A lower bound worked in full for fulminic acid (HCNO), (4e, 4o)

The model geometry is linear, with these bond lengths in Å: C–N 1.16; N–O 1.19; C–H 1.07. H is the Coulomb Hamiltonian of 4 electrons in the 4 natural orbitals of a ¹A₁ CASSCF/STO-3G solution, with 9 inner orbitals (7 a₁, 1 b₁, 1 b₂) kept full.

Orbitals (C2v labels; main atomic weights):
1 (b₁), 2 (b₂): mixed π; C 2p 51%, O 2p 28%
3 (b₁), 4 (b₂): π*(C–N, N–O); C 2p 47%, N 2p 38%

With E_pq = Σ_σ a†_pσ a_qσ, and leaving out the constant energy of the nuclei and inner orbitals, H = Σ h_pq E_pq + ½ Σ (pq|rs)(E_pq E_rs − δ_qr E_ps). The integrals below, rounded to whole millihartrees (mEh), define this finite model, whose lower bounds say nothing about the continuum. Those not related to them by permutation symmetry are zero.
h₁₁ = −1663, h₂₂ = −1663, h₃₃ = −1352, h₄₄ = −1352, h₁₃ = 19, h₂₄ = −19
(11|11) = 475, (22|22) = 475, (33|33) = 513, (44|44) = 513, (11|22) = 440, (11|33) = 480, (11|44) = 447, (22|33) = 447, (22|44) = 480, (33|44) = 474
(12|12) = 18, (13|13) = 164, (14|14) = 14, (23|23) = 14, (24|24) = 164, (34|34) = 19
(11|13) = −11, (11|24) = 5, (12|14) = 3, (12|23) = −3, (12|34) = −16, (13|22) = −5, (13|24) = −136, (13|33) = −10, (13|44) = −6, (14|23) = −14, (14|34) = −2, (22|24) = 11, (23|34) = 2, (24|33) = 6, (24|44) = 10

Enclose its lowest singlet energy E by a trial state and a certificate short enough to check.

Energy bounds are rounded outwards (lower ones down, upper ones up), and floors on eigenvalues and the certificate's constant are rounded down. Gaps come from the printed energies.

The determinant Φ with occupations |2200⟩ has E₀ = 2h₁₁ + 2h₂₂ + (11|11) + (22|22) + 4(11|22) − 2(12|12) = −3978. These orthogonal functions have its spin:
E₃₁E₄₂Φ, with squared norm 4 and coupling to Φ 4(13|24) − 2(14|23) = −516
E₃₁²Φ/2, with coupling to Φ (13|13) = 164, lies −2h₁₁ + 2h₃₃ − (11|11) + (33|33) − 4(11|22) + 4(22|33) + 2(12|12) − 2(23|23) = 696 above it
E₄₂²Φ/2, with coupling to Φ (24|24) = 164
E₃₁²E₄₂²Φ/4, with coupling to Φ 0
On Φ and these, H − E₀ has the lower triangle [0; −516, 4046; 164, −512, 696; 164, −512, 0, 696; 0, −516, 164, 164, 1454]. The coefficients 1, 0.09, −0.16, −0.16, 0.06 give E ≤ −3978 − 106.577/1.0872 ≤ −4076.02. Full CI, which is numerically exact, gives E ≤ −4078.696, so the correlation energy E₀ − E is 100.696 mEh.

On 4 electrons, H is a sum over pairs of K = (h + h′)/3 + v, where h and h′ act on the pair's two electrons and v is their repulsion. A singlet has on average 3 singlet and 3 triplet pairs. Each costs at least K's lowest eigenvalue for its spin (the D condition). The normalized pair 11 has 2×(−1663)/3 + 475 = −633.7, and 12 has (−1663 − 1663)/3 + 440 ± 18. Here are K's blocks, as rounded lower triangles, each with a floor on its eigenvalues that was proved by exact elimination.
Singlet 11, 13, 22, 24, 33, 44: [−633.7; −6.6, −361.0; 18.0, −4.2, −633.7; 4.2, −30.0, 6.6, −361.0; 164.0, −5.2, 14.0, 2.8, −388.3; 14.0, −2.8, 164.0, 5.2, 19.0, −388.3] ≥ −723.0
Singlet 12, 14, 23, 34: [−650.7; 1.7, −544.0; −1.7, −152.0, −544.0; −150.0, −1.7, 1.7, −408.3] ≥ −722.4
Triplet 12, 14, 23, 34: [−686.7; −4.3, −572.0; −4.3, 120.0, −572.0; −122.0, 2.3, 2.3, −446.3] ≥ −737.9
Triplet 13, 24: [−689.0; −2.0, −689.0] ≥ −691.0
So E ≥ −3×723.0 − 3×737.9 = −4382.7, a gap of 302% of the correlation energy.

Holes give the Q condition. The full shell has the Fock elements F₁₁ = −1663 + 475 + 2×440 − 18 + 2×480 − 164 + 2×447 − 14 = 1350, F₂₂ = −1663 + 475 + 2×440 − 18 + 2×447 − 14 + 2×480 − 164 = 1350, F₃₃ = −1352 + 513 + 2×480 − 164 + 2×447 − 14 + 2×474 − 19 = 1766, F₄₄ = −1352 + 513 + 2×447 − 14 + 2×480 − 164 + 2×474 − 19 = 1766, F₁₃ = −19 and F₂₄ = 19, and the energy tr(h + F) = 202. Its 4 holes have −F for h and the same repulsion, and form 3 singlet and 3 triplet pairs.
Singlet 11, 13, 22, 24, 33, 44: [−425.0; −6.6, −394.7; 18.0, −4.2, −425.0; 4.2, −30.0, 6.6, −394.7; 164.0, −5.2, 14.0, 2.8, −664.3; 14.0, −2.8, 164.0, 5.2, 19.0, −664.3] ≥ −755.4
Singlet 12, 14, 23, 34: [−442.0; 1.7, −577.7; −1.7, −152.0, −577.7; −150.0, −1.7, 1.7, −684.3] ≥ −756.0
Triplet 12, 14, 23, 34: [−478.0; −4.3, −605.7; −4.3, 120.0, −605.7; −122.0, 2.3, 2.3, −722.3] ≥ −772.9
Triplet 13, 24: [−722.7; −2.0, −722.7] ≥ −724.7
So E ≥ 202 − 3×756.0 − 3×772.9 = −4384.7, a gap of 304%.

Subtracting squares first does better. Let γ_pq = ⟨E_pq⟩ and Γ_pq,rs = Σ_στ ⟨a†_pσ a†_qτ a_sτ a_rσ⟩ = Γ_qp,sr = Γ_rs,pq in a real state, so that ⟨H⟩ = Σ h_pq γ_pq + ½ Σ (pr|qs) Γ_pq,rs. ‖B‖² is ⟨B†B⟩ summed over any spin components, P†_pq = a†_p↑a†_q↓ + a†_q↑a†_p↓ (one term if p = q), and σ_pq = a†_p σ a_q with Pauli's matrices.
s₁ = ‖E₁₃ − 0.96E₂₄ + 0.34E₃₁ − 0.34E₄₂‖² = 0.1156γ₁₁ + 0.1156γ₂₂ + γ₃₃ + 0.9216γ₄₄ + 1.1156Γ₁₃,₃₁ + 1.0372Γ₂₄,₄₂ + 0.68Γ₁₁,₃₃ − 1.3328Γ₁₂,₃₄ − 2.1512Γ₁₄,₃₂ + 0.6528Γ₂₂,₄₄
s₂ = ‖P†₂₂ + 0.75P†₁₁ + 0.21P†₄₄ + 0.19P†₃₃‖² = 1.6427 − 0.5625γ₁₁ − γ₂₂ − 0.0361γ₃₃ − 0.0441γ₄₄ + 0.28125Γ₁₁,₁₁ + 0.5Γ₂₂,₂₂ + 0.01805Γ₃₃,₃₃ + 0.02205Γ₄₄,₄₄ + 0.75Γ₁₁,₂₂ + 0.1425Γ₁₁,₃₃ + 0.1575Γ₁₁,₄₄ + 0.19Γ₂₂,₃₃ + 0.21Γ₂₂,₄₄ + 0.0399Γ₃₃,₄₄
s₃ = ‖E₁₄ − 0.99E₂₃ + 0.13E₁₂ − 0.09E₃₄‖² = 0.0169γ₂₂ + 0.9801γ₃₃ + 1.0081γ₄₄ + 0.26γ₂₄ + 0.0169Γ₁₂,₂₁ + Γ₁₄,₄₁ + 0.9801Γ₂₃,₃₂ + 0.0081Γ₃₄,₄₃ + 0.26Γ₁₂,₄₁ − 0.2574Γ₁₃,₂₂ − 1.98Γ₁₃,₄₂ − 0.0234Γ₁₄,₂₃ − 0.18Γ₁₄,₄₃ + 0.1782Γ₂₄,₃₃
s₄ = ‖E₂₄ + 0.97E₁₃ + 0.17E₂₂ − 0.17E₁₁‖² = 0.0289γ₁₁ + 0.0289γ₂₂ + 0.9409γ₃₃ + γ₄₄ − 0.3298γ₁₃ + 0.34γ₂₄ + 0.0289Γ₁₁,₁₁ − 0.0578Γ₁₂,₁₂ + 0.9409Γ₁₃,₃₁ + 0.0289Γ₂₂,₂₂ + Γ₂₄,₄₂ − 0.3298Γ₁₁,₁₃ − 0.34Γ₁₂,₁₄ + 0.3298Γ₁₂,₃₂ + 1.94Γ₁₄,₃₂ + 0.34Γ₂₂,₂₄
s₅ = ‖E₂₁ − 0.9E₄₃ − 0.14E₂₃‖² = γ₁₁ + 0.8296γ₃₃ − 0.28γ₁₃ + Γ₁₂,₂₁ + 0.0196Γ₂₃,₃₂ + 0.81Γ₃₄,₄₃ − 0.28Γ₁₂,₂₃ − 1.8Γ₁₄,₂₃ + 0.252Γ₂₃,₃₄
s₆ = ‖σ₂₄ − σ₁₃ + 0.24σ₃₁ − 0.24σ₄₂‖² = 0.1728γ₁₁ + 0.1728γ₂₂ + 3γ₃₃ + 3γ₄₄ − 2.1152Γ₁₃,₁₃ − 1.0576Γ₁₃,₃₁ − 2.1152Γ₂₄,₂₄ − 1.0576Γ₂₄,₄₂ + 1.44Γ₁₁,₃₃ − 0.96Γ₁₂,₃₄ − 1.92Γ₁₂,₄₃ + 4.2304Γ₁₄,₂₃ + 2.1152Γ₁₄,₃₂ + 1.44Γ₂₂,₄₄
s₇ = ‖P†₁₁ − 0.75P†₂₂ + 0.13P†₃₃ − 0.07P†₄₄‖² = 1.5843 − γ₁₁ − 0.5625γ₂₂ − 0.0169γ₃₃ − 0.0049γ₄₄ + 0.5Γ₁₁,₁₁ + 0.28125Γ₂₂,₂₂ + 0.00845Γ₃₃,₃₃ + 0.00245Γ₄₄,₄₄ − 0.75Γ₁₁,₂₂ + 0.13Γ₁₁,₃₃ − 0.07Γ₁₁,₄₄ − 0.0975Γ₂₂,₃₃ + 0.0525Γ₂₂,₄₄ − 0.0091Γ₃₃,₄₄
s₈ = ‖E₁₂ − 0.91E₃₄ + 0.17E₂₃ − 0.04E₁₄‖² = γ₂₂ + 0.0289γ₃₃ + 0.8297γ₄₄ − 0.08γ₂₄ + Γ₁₂,₂₁ + 0.0016Γ₁₄,₄₁ + 0.0289Γ₂₃,₃₂ + 0.8281Γ₃₄,₄₃ − 0.08Γ₁₂,₄₁ + 0.34Γ₁₃,₂₂ − 0.0136Γ₁₃,₄₂ − 1.82Γ₁₄,₂₃ + 0.0728Γ₁₄,₄₃ − 0.3094Γ₂₄,₃₃
s₉ = ‖E₂₄ + 0.97E₁₃ − 0.05E₃₁ − 0.03E₄₂‖² = 0.0025γ₁₁ + 0.0009γ₂₂ + 0.9409γ₃₃ + γ₄₄ + 0.9434Γ₁₃,₃₁ + 1.0009Γ₂₄,₄₂ − 0.097Γ₁₁,₃₃ − 0.1582Γ₁₂,₃₄ + 1.943Γ₁₄,₃₂ − 0.06Γ₂₂,₄₄
s₁₀ = ‖E₁₄ + 0.99E₂₃ − 0.3E₁₂ − 0.19E₃₄‖² = 0.09γ₂₂ + 0.9801γ₃₃ + 1.0361γ₄₄ − 0.6γ₂₄ + 0.09Γ₁₂,₂₁ + Γ₁₄,₄₁ + 0.9801Γ₂₃,₃₂ + 0.0361Γ₃₄,₄₃ − 0.6Γ₁₂,₄₁ − 0.594Γ₁₃,₂₂ + 1.98Γ₁₃,₄₂ + 0.114Γ₁₄,₂₃ − 0.38Γ₁₄,₄₃ − 0.3762Γ₂₄,₃₃

In ⟨H⟩ − 184.2s₁ − 46s₂ − 37s₃ − 17s₄ − 23.7s₅ − 11s₆ − 25s₇ − 18s₈ − 34s₉ − 2s₁₀, these coefficients change:
constant: −1.6427×46 − 1.5843×25 ≥ −115.18
γ₁₁: −1663 − 0.1156×184.2 + 0.5625×46 − 0.0289×17 − 23.7 − 0.1728×11 + 25 − 0.0025×34 ≈ −1659.6
γ₂₂: −1663 − 0.1156×184.2 + 46 − 0.0169×37 − 0.0289×17 − 0.1728×11 + 0.5625×25 − 18 − 0.0009×34 − 0.09×2 ≈ −1645.46
γ₃₃: −1352 − 184.2 + 0.0361×46 − 0.9801×37 − 0.9409×17 − 0.8296×23.7 − 3×11 + 0.0169×25 − 0.0289×18 − 0.9409×34 − 0.9801×2 ≈ −1673.51
γ₄₄: −1352 − 0.9216×184.2 + 0.0441×46 − 1.0081×37 − 17 − 3×11 + 0.0049×25 − 0.8297×18 − 34 − 1.0361×2 ≈ −1657.91
γ₁₃: 38 + 0.3298×17 + 0.28×23.7 ≈ 50.24
γ₂₄: −38 − 0.26×37 − 0.34×17 + 0.08×18 + 0.6×2 = −50.76
Γ₁₁,₁₁: 237.5 − 0.28125×46 − 0.0289×17 − 0.5×25 ≈ 211.57
Γ₁₂,₁₂: 440 + 0.0578×17 ≈ 440.98
Γ₁₂,₂₁: 18 − 0.0169×37 − 23.7 − 18 − 0.09×2 ≈ −24.51
Γ₁₃,₁₃: 480 + 2.1152×11 ≈ 503.27
Γ₁₃,₃₁: 164 − 1.1156×184.2 − 0.9409×17 + 1.0576×11 − 0.9434×34 ≈ −77.93
Γ₁₄,₄₁: 14 − 37 − 0.0016×18 − 2 ≈ −25.03
Γ₂₂,₂₂: 237.5 − 0.5×46 − 0.0289×17 − 0.28125×25 ≈ 206.98
Γ₂₃,₃₂: 14 − 0.9801×37 − 0.0196×23.7 − 0.0289×18 − 0.9801×2 ≈ −25.21
Γ₂₄,₂₄: 480 + 2.1152×11 ≈ 503.27
Γ₂₄,₄₂: 164 − 1.0372×184.2 − 17 + 1.0576×11 − 1.0009×34 ≈ −66.45
Γ₃₃,₃₃: 256.5 − 0.01805×46 − 0.00845×25 ≈ 255.46
Γ₃₄,₄₃: 19 − 0.0081×37 − 0.81×23.7 − 0.8281×18 − 0.0361×2 ≈ −15.47
Γ₄₄,₄₄: 256.5 − 0.02205×46 − 0.00245×25 ≈ 255.42
Γ₁₁,₁₃: −22 + 0.3298×17 ≈ −16.39
Γ₁₁,₂₂: 18 − 0.75×46 + 0.75×25 = 2.25
Γ₁₁,₃₃: 164 − 0.68×184.2 − 0.1425×46 − 1.44×11 − 0.13×25 + 0.097×34 ≈ 16.4
Γ₁₁,₄₄: 14 − 0.1575×46 + 0.07×25 ≈ 8.51
Γ₁₂,₁₄: 10 + 0.34×17 = 15.78
Γ₁₂,₂₃: −6 + 0.28×23.7 ≈ 0.64
Γ₁₂,₃₂: −10 − 0.3298×17 ≈ −15.61
Γ₁₂,₃₄: −272 + 1.3328×184.2 + 0.96×11 + 0.1582×34 ≈ −10.56
Γ₁₂,₄₁: 6 − 0.26×37 + 0.08×18 + 0.6×2 = −0.98
Γ₁₂,₄₃: −28 + 1.92×11 = −6.88
Γ₁₃,₂₂: −6 + 0.2574×37 − 0.34×18 + 0.594×2 ≈ −1.41
Γ₁₃,₄₂: −28 + 1.98×37 + 0.0136×18 − 1.98×2 ≈ 41.54
Γ₁₄,₂₃: −32 + 0.0234×37 + 1.8×23.7 − 4.2304×11 + 1.82×18 − 0.114×2 ≈ −2.48
Γ₁₄,₃₂: −272 + 2.1512×184.2 − 1.94×17 − 2.1152×11 − 1.943×34 ≈ 1.94
Γ₁₄,₄₃: −4 + 0.18×37 − 0.0728×18 + 0.38×2 ≈ 2.11
Γ₂₂,₂₄: 22 − 0.34×17 = 16.22
Γ₂₂,₃₃: 14 − 0.19×46 + 0.0975×25 ≈ 7.7
Γ₂₂,₄₄: 164 − 0.6528×184.2 − 0.21×46 − 1.44×11 − 0.0525×25 + 0.06×34 ≈ 18.98
Γ₂₃,₃₄: 4 − 0.252×23.7 ≈ −1.97
Γ₂₄,₃₃: 4 − 0.1782×37 + 0.3094×18 + 0.3762×2 ≈ 3.73
Γ₃₃,₄₄: 19 − 0.0399×46 + 0.0091×25 ≈ 17.39
Sharing each, unrounded, among its equal moments gives new integrals, and a new K.
Singlet 11, 13, 22, 24, 33, 44: [−683.25; 0.25, −685.70; 2.25, −1.00, −683.02; 4.24, 4.77, −0.49, −664.31; 16.40, −2.30, 7.70, 2.64, −604.76; 8.51, −2.83, 18.98, 2.18, 17.39, −594.43] ≥ −687.41
Singlet 12, 14, 23, 34: [−685.21; −1.06, −683.87; 0.89, −0.27, −684.53; −8.72, 3.43, −3.45, −651.95] ≥ −687.38
Triplet 12, 14, 23, 34: [−636.20; −0.08, −633.81; −0.25, −2.21, −634.11; −1.84, 1.32, 1.47, −621.00] ≥ −636.43
Triplet 13, 24: [−529.84; −36.77, −531.41] ≥ −567.41
So E ≥ −115.18 − 3×687.41 − 3×636.43 = −4086.70, a gap of 7.9%, and with the short trial state −4086.70 ≤ E ≤ −4076.02.

What each square buys, with the weights optimized afresh each time:
square | E ≥ with those up to it | E ≥ with all but it
s₁ | −4131.7 | −4368
s₂ | −4116.0 | −4116.6
s₃ | −4109.7 | −4097.6
s₄ | −4105.0 | −4095.5
s₅ | −4099.0 | −4099.9
s₆ | −4092.3 | −4094.4
s₇ | −4091.7 | −4092.3
s₈ | −4090.6 | −4091.7
s₉ | −4087.1 | −4090.6
s₁₀ | −4086.3 | −4087.1

A semidefinite program over all squares of aa, a†a† and a†a (DQG) certifies −4082.87 (a gap of 4.1%, in 0.02 s). Adding T1 and T2′, the sums of two squares of cubic operators whose three-electron terms cancel, gives −4080.047 (a gap of 1.3%, in 0.06 s).